Anticommuting sets for nine Pauli strings on three qubits

Each site has a spin ½ with Pauli matrices X, Y, Z, and a string is a product of these. Enclose the lowest eigenvalue E₀ of
  (a) H = −2Z₁ + X₂ + 2Z₂ + 2X₃ + Z₁X₂ + 2Y₁X₃ + 2Z₁Z₃ − Z₂X₃ − 2Z₂Y₃
  (b) H = Z₁ + X₂ − Z₂ − X₃ + Z₁X₂ − Y₁X₃ − Z₁Z₃ − Z₂X₃ + Z₂Y₃
  (c) H = −Z₁ − 4X₂ + Z₂ − 3X₃ − Z₁X₂ − 4Y₁X₃ + 2Z₁Z₃ − Z₂X₃ − Z₂Y₃

Bounds are rounded outwards (lower ones down, upper ones up). Percentages come from the rounded numbers as printed.

(a) Giving each term its own lowest eigenvalue, E₀ ≥ −15. These terms anticommute:
  Z₁ with Y₁X₃
  X₂ with Z₂, Z₂X₃, Z₂Y₃
  Z₂ with Z₁X₂
  X₃ with Z₁Z₃, Z₂Y₃
  Z₁X₂ with Y₁X₃, Z₂X₃, Z₂Y₃
  Y₁X₃ with Z₂Y₃
  Z₁Z₃ with Z₂X₃, Z₂Y₃
  Z₂X₃ with Z₂Y₃
A sum Σ aP of mutually anticommuting strings squares to Σ a², so it is at least −√(Σ a²). Splitting the terms into such groups,
  −2Z₁ + 2Y₁X₃ ≥ −√(4 + 4) = −2√2
  X₂ + 2Z₂ ≥ −√(1 + 4) = −√5
  Z₁X₂ − Z₂X₃ ≥ −√(1 + 1) = −√2
  2X₃ + 2Z₁Z₃ − 2Z₂Y₃ ≥ −√(4 + 4 + 4) = −2√3
and E₀ ≥ −3√2 − 2√3 − √5 ≥ −9.9429.

Putting a = ⟨P⟩ gives Σ⟨P⟩² ≤ 1 on any such set. These inequalities can be added with weights, even where the sets overlap. The weighted sets
  1 × {X₂, Z₂}
  3 × {Z₂, Z₁X₂}
  5 × {Z₁, Y₁X₃}
  2 × {X₂, Z₂X₃, Z₂Y₃}
  5 × {X₃, Z₁Z₃, Z₂Y₃}
  1 × {Z₁Z₃, Z₂X₃, Z₂Y₃}
add up to 5⟨Z₁⟩² + 3⟨X₂⟩² + 4⟨Z₂⟩² + 5⟨X₃⟩² + 3⟨Z₁X₂⟩² + 5⟨Y₁X₃⟩² + 6⟨Z₁Z₃⟩² + 3⟨Z₂X₃⟩² + 8⟨Z₂Y₃⟩² ≤ 17. By Cauchy–Schwarz, with each squared coupling divided by its coefficient in that sum,
  ⟨H⟩² ≤ 17·(4/5 + 1/3 + 4/4 + 4/5 + 1/3 + 4/5 + 4/6 + 1/3 + 4/8) = 2839/30,
so E₀ ≥ −9.7280.

For an upper bound, take the state (unnormalized, with Z = 1 on ↑):
  |↑↑↑⟩ − 2|↑↑↓⟩ + (−3 + 2i)|↑↓↑⟩ + 6|↑↓↓⟩ − 2i|↓↓↑⟩ + i|↓↓↓⟩ on sites 1, 2 and 3, with ⟨Z₁⟩ = 49/59, ⟨X₂⟩ = ⟨Y₁X₃⟩ = ⟨Z₁X₂⟩ = −30/59, ⟨Z₂⟩ = −49/59, ⟨X₃⟩ = −44/59, ⟨Z₁Z₃⟩ = −29/59, ⟨Z₂X₃⟩ = 36/59, ⟨Z₂Y₃⟩ = 24/59
This gives ⟨H⟩ = −2·(49/59) − 30/59 + 2·(−49/59) + 2·(−44/59) − 30/59 + 2·(−30/59) + 2·(−29/59) − 36/59 − 2·(24/59) = −546/59 ≤ −9.2542.

Hence −9.7280 ≤ E₀ ≤ −9.2542, a gap of 5.1% of the trial energy's depth below the spectrum's mean (at 0). Numerically (uncertified) E₀ ≈ −9.3368, so the lower bound has 83% of the slack. In the numerical ground state the sets have Σ⟨P⟩² ≈ 0.98, 0.92, 0.97, 0.80, 0.98, 0.85. Equality in the bound would need, among other things, ⟨Y₁X₃⟩ ≈ −0.70, ⟨Z₂Y₃⟩ ≈ 0.44 and ⟨Z₁X₂⟩ ≈ −0.58, where that state has −0.58, 0.36 and −0.43.

(b) Term by term, E₀ ≥ −9. Grouping the terms,
  Z₁ − Y₁X₃ ≥ −√(1 + 1) = −√2
  X₂ − Z₂ ≥ −√(1 + 1) = −√2
  Z₁X₂ − Z₂X₃ ≥ −√(1 + 1) = −√2
  −X₃ − Z₁Z₃ + Z₂Y₃ ≥ −√(1 + 1 + 1) = −√3
and E₀ ≥ −3√2 − √3 ≥ −5.9747.

The weighted sets
  1 × {Z₂, Z₁X₂}
  1 × {Z₁, Y₁X₃}
  1 × {X₂, Z₂X₃, Z₂Y₃}
  1 × {X₃, Z₁Z₃, Z₂Y₃}
add up to ⟨Z₁⟩² + ⟨X₂⟩² + ⟨Z₂⟩² + ⟨X₃⟩² + ⟨Z₁X₂⟩² + ⟨Y₁X₃⟩² + ⟨Z₁Z₃⟩² + ⟨Z₂X₃⟩² + 2⟨Z₂Y₃⟩² ≤ 4. By Cauchy–Schwarz,
  ⟨H⟩² ≤ 4·(1 + 1 + 1 + 1 + 1 + 1 + 1 + 1 + 1/2) = 34,
so E₀ ≥ −√34 ≥ −5.8310.

For an upper bound, take the state:
  (1 − 4i)|↑↑↑⟩ − 2i|↑↑↓⟩ + i|↑↓↑⟩ + i|↑↓↓⟩ + (4 + 2i)|↓↑↑⟩ + 7|↓↑↓⟩ on sites 1, 2 and 3, with ⟨Z₁⟩ = −1/2, ⟨X₂⟩ = ⟨Z₁X₂⟩ = −3/23, ⟨Z₂⟩ = 22/23, ⟨X₃⟩ = 37/46, ⟨Y₁X₃⟩ = 18/23, ⟨Z₁Z₃⟩ = 21/46, ⟨Z₂X₃⟩ = 35/46, ⟨Z₂Y₃⟩ = −8/23
This gives ⟨H⟩ = −1/2 − 3/23 − 22/23 − 37/46 − 3/23 − 18/23 − 21/46 − 35/46 − 8/23 = −112/23 ≤ −4.8695.

Hence −5.8310 ≤ E₀ ≤ −4.8695, a gap of 20% of the trial energy's depth below the spectrum's mean (at 0). Numerically E₀ ≈ −4.9333, so the lower bound has 93% of the slack. In the ground state the sets have Σ⟨P⟩² ≈ 0.91, 0.90, 0.78, 0.99. Equality in the bound would need, among other things, ⟨Z₁X₂⟩ ≈ −0.69, ⟨X₂⟩ ≈ −0.69 and ⟨Z₁Z₃⟩ ≈ 0.69, where that state has −0.07, −0.19 and 0.44.

(c) Term by term, E₀ ≥ −18. Grouping the terms,
  −Z₁ − 4Y₁X₃ ≥ −√(1 + 16) = −√17
  −4X₂ − Z₂X₃ − Z₂Y₃ ≥ −√(16 + 1 + 1) = −3√2
  −Z₁X₂ + Z₂ ≥ −√(1 + 1) = −√2
  −3X₃ + 2Z₁Z₃ ≥ −√(9 + 4) = −√13
and E₀ ≥ −4√2 − √13 − √17 ≥ −13.3856.

The weighted sets
  2 × {X₂, Z₂}
  2 × {Z₁, Y₁X₃}
  2 × {X₂, Z₂X₃, Z₂Y₃}
  2 × {Z₁X₂, Y₁X₃, Z₂Y₃}
  3 × {X₃, Z₁Z₃, Z₂Y₃}
add up to 2⟨Z₁⟩² + 4⟨X₂⟩² + 2⟨Z₂⟩² + 3⟨X₃⟩² + 2⟨Z₁X₂⟩² + 4⟨Y₁X₃⟩² + 3⟨Z₁Z₃⟩² + 2⟨Z₂X₃⟩² + 7⟨Z₂Y₃⟩² ≤ 11. By Cauchy–Schwarz,
  ⟨H⟩² ≤ 11·(1/2 + 16/4 + 1/2 + 9/3 + 1/2 + 16/4 + 4/3 + 1/2 + 1/7) = 3344/21,
so E₀ ≥ −12.6190.

For an upper bound, take these blocks side by side:
  3|↑↑⟩ + 6|↑↓⟩ + 4i|↓↑⟩ + 2i|↓↓⟩ on sites 1 and 3, with ⟨Z₁⟩ = 5/13, ⟨X₃⟩ = 4/5, ⟨Y₃⟩ = 0, ⟨Y₁X₃⟩ = 12/13, ⟨Z₁Z₃⟩ = −3/5
  |↑⟩ + |↓⟩ on site 2, with ⟨X₂⟩ = 1, ⟨Z₂⟩ = 0
A term's mean is the product of its parts' means in the blocks. This gives ⟨H⟩ = −5/13 − 4 − 3·(4/5) − 5/13 − 4·(12/13) + 2·(−3/5) = −784/65 ≤ −12.0615.

Hence −12.6190 ≤ E₀ ≤ −12.0615, a gap of 4.6% of the trial energy's depth below the spectrum's mean (at 0). Numerically E₀ ≈ −12.1449, so the lower bound has 85% of the slack. In the ground state the sets have Σ⟨P⟩² ≈ 0.99, 0.99, 0.99, 1.00, 0.99. Equality in the bound would need, among other things, ⟨Z₂X₃⟩ ≈ 0.44, ⟨Z₂⟩ ≈ −0.44 and ⟨X₃⟩ ≈ 0.87, where that state has 0.01, −0.04 and 0.81.